The 3pπ level of KF²⁷⁺ at R = 0.2 bohr

An electron in ℝ³ has H = −½Δ − 19/r_A − 9/r_B in atomic units, with A and B fixed 0.2 apart. In ξ = (r_A+r_B)/0.2 and η = (r_B−r_A)/0.2, 3pπ has axial angular momentum m = 1, one node in ξ and no node in η. We enclose the 3pπ eigenvalue E.

Bounds are rounded outwards (lower ones down, upper ones up). Gaps and percentages come from the printed numbers, unless stated otherwise.

At R = 0 the level is the 3p state of charge 28, at −392/9. At large R, 3pπ becomes A's n = 3 parabolic state with n₁ = 1, n₂ = 0, at −361/18.

With E = −50p², 2r_Ar_B(H−E) splits into
X = −∂(ξ²−1)∂ + 1/(ξ²−1) + p²(ξ²−1) − 5.6ξ on ξ > 1 and Y = −∂(1−η²)∂ + 1/(1−η²) + p²(1−η²) − 2η on |η| < 1.
Let α be X's second eigenvalue, and β Y's lowest. Both grow with p, and they cancel at the p of 3pπ. So any p and λ with α ≥ λ ≥ −β prove E ≥ −50p², and the reverse inequalities prove the reverse.

For a lower bound take p = 0.875 and λ = −2.38, and put ν = 5.6/2p = 16/5 and x = 1.75(ξ−1). Expand in Laguerre functions, f = √x e^(−x/2) Σ cₖLₖ⁽¹⁾(x), whose squared norms go as the binomials C(k+1,1). X is the diagonal 3.5(k+1) − ν(ν−1) − 5.6, plus D†D with D = x d/dx + x/2 − 11/5, minus 0.875/(x+3.5). D†D is a sum of squares that link neighbouring k. The last term is −1/4 plus more squares, since f²x/(x+3.5) is the minimum of (f−d)² + xd²/3.5 over a second series d with coefficients dₖ. Dropping the squares that reach k ≥ 3 can only lower X + 2.38. It leaves a diagonal tail ≥ 3.49 and this form, exact in the proof and rounded here:
−7.01c₀² − 7.02c₁² − 0.03c₂² + (1.7c₀ + 2c₁)² + 2(0.7c₁ + 3c₂)² + 0.25(c₀ − d₀)² + 0.5(c₁ − d₁)² + 0.75(c₂ − d₂)² + 0.1429(d₀ − d₁)² + 0.4286(d₁ − d₂)².
Gaussian elimination, here and below on the exact form, gives the pivots 0.393 (d₀), −4.03 (c₀), 1.02 (d₁), 1.00 (c₁), 0.940 (d₂), 1.07 (c₂). Each negative one counts an eigenvalue under λ, and with one negative pivot, α ≥ −2.38.

On series Σ (2l+1)uₗPₗ⁽¹⁾(η) of associated Legendre functions, Y − 2.38 has the form Σ C(l+1,2)[(2l+1)(l²+l−4.38)uₗ² + 2(l+2)(uₗ−uₗ₊₁)² + 0.765625(l+2)(l+3)(uₗ−uₗ₊₂)²/(2l+3)]. Dropping the squares that reach l ≥ 5 leaves a tail ≥ 25.62 and this symmetric 4×4 band matrix:
l | diagonal | to l+1 | to l+2 | pivot
1 | 0.6975 | −6 | −1.838 | 0.698
2 | 60.86 | −24 | −6.563 | 9.25
3 | 405.9 | −60 | – | 230
4 | 1472 | – | – | 1434
With no negative pivot, β ≥ 2.38 and E ≥ −50(0.875)² ≥ −38.29.

For an upper bound keep every square, but set the coefficients with k ≥ 3 or l ≥ 5 to zero, which can only raise α and β. At p = 0.87, λ = −2.4 and ν = 280/87, X + 2.4 gives
−7.110c₀² − 7.259c₁² − 0.4489c₂² + (1.718c₀ + 2c₁)² + 2(0.7184c₁ + 3c₂)² + 3(−0.2816c₂)² + 0.25(c₀ − d₀)² + 0.5(c₁ − d₁)² + 0.75(c₂ − d₂)² + 0.1437(d₀ − d₁)² + 0.4310(d₁ − d₂)² + 0.8621d₂²,
with pivots 0.394 (d₀), −4.07 (c₀), 1.02 (d₁), 0.853 (c₁), 1.79 (d₂), −3.37 (c₂), so α < −2.4. Y − 2.4 gives Σ C(l+1,2)[(2l+1)(l²+l−4.4)uₗ² + 2(l+2)(uₗ−uₗ₊₁)² + 0.7569(l+2)(l+3)(uₗ−uₗ₊₂)²/(2l+3)], which is about −209 at (u₁, u₂, u₃, u₄) = (100, 10, 1, 0). So β < 2.4 and E < −37.84.

Keeping N Laguerre and L Legendre terms, and tuning p, gives these bounds on E. The spreads are the distances between the two bounds on α, and on β, at the true p.
N | L | α spread | β spread | lower | upper | gap/(−E) | time
0 | 0 | – | – | −67.2 | none | – | 8 ms
3 | 2 | 0.005 | 0.7 | −41.4 | −38.0 | 8.9% | 10 ms
3 | 4 | 0.005 | 0.0006 | −38.120 | −38.094 | 0.068% | 8 ms
4 | 4 | 0.0004 | 0.0006 | −38.1117 | −38.1076 | 0.011% | 6 ms
5 | 6 | 5×10⁻⁵ | 5×10⁻⁸ | −38.10868 | −38.10848 | 0.00052% | 9 ms
6 | 6 | 7×10⁻⁶ | 5×10⁻⁸ | −38.108605 | −38.108573 | 8.4×10⁻⁵% | 7 ms
8 | 6 | 3×10⁻⁷ | 5×10⁻⁸ | −38.1085917 | −38.1085901 | 4.2×10⁻⁶% | 8 ms
The first row, with no squares, solves 8p + 2.8/p − 7.84/p² = 5.85. With long cuts but one whole group of squares omitted, the bound is −51.0 without D†D (34% too low), −46.4 without 2(1−η) (22% too low), −40.9 without p²(1−η²) (7.3% too low) and −38.52 without the differences of the dₖ (1.1% too low).

Uncertified, the eigenfunctions of X and Y for 3pπ have ⟨ξ⟩ = 2.935, ⟨ξ²⟩ = 12.23, ⟨η⟩ = 0.204 and ⟨η²⟩ = 0.228. So ⟨1/r_A⟩ = 10(2.935 + 0.204)/(12.23 − 0.228) = 2.62, ⟨1/r_B⟩ = 10(2.935 − 0.204)/(12.23 − 0.228) = 2.28. Their unrounded values give ⟨−½Δ⟩ = 32.1 and, by the virial theorem, dE/dR = 30.

Going through the united atom's n = 3 shell, cuts that reach a gap of 0.01% before rounding give:
level | ξ, η nodes | p | N | L | E
3sσ | 2, 0 | 0.83 | 6 | 5 | [−34.502, −34.500]
3pσ | 1, 1 | 0.97 | 4 | 6 | [−46.929, −46.928]
3pπ | 1, 0 | 0.87 | 4 | 5 | [−38.110, −38.107]
3dσ | 0, 2 | 0.99 | 3 | 6 | [−48.742, −48.737]
3dπ | 0, 1 | 0.94 | 3 | 5 | [−44.574, −44.569]
3dδ | 0, 0 | 0.90 | 3 | 4 | [−40.735, −40.733]
This proves 3dσ < 3pσ < 3dπ < 3dδ < 3pπ < 3sσ.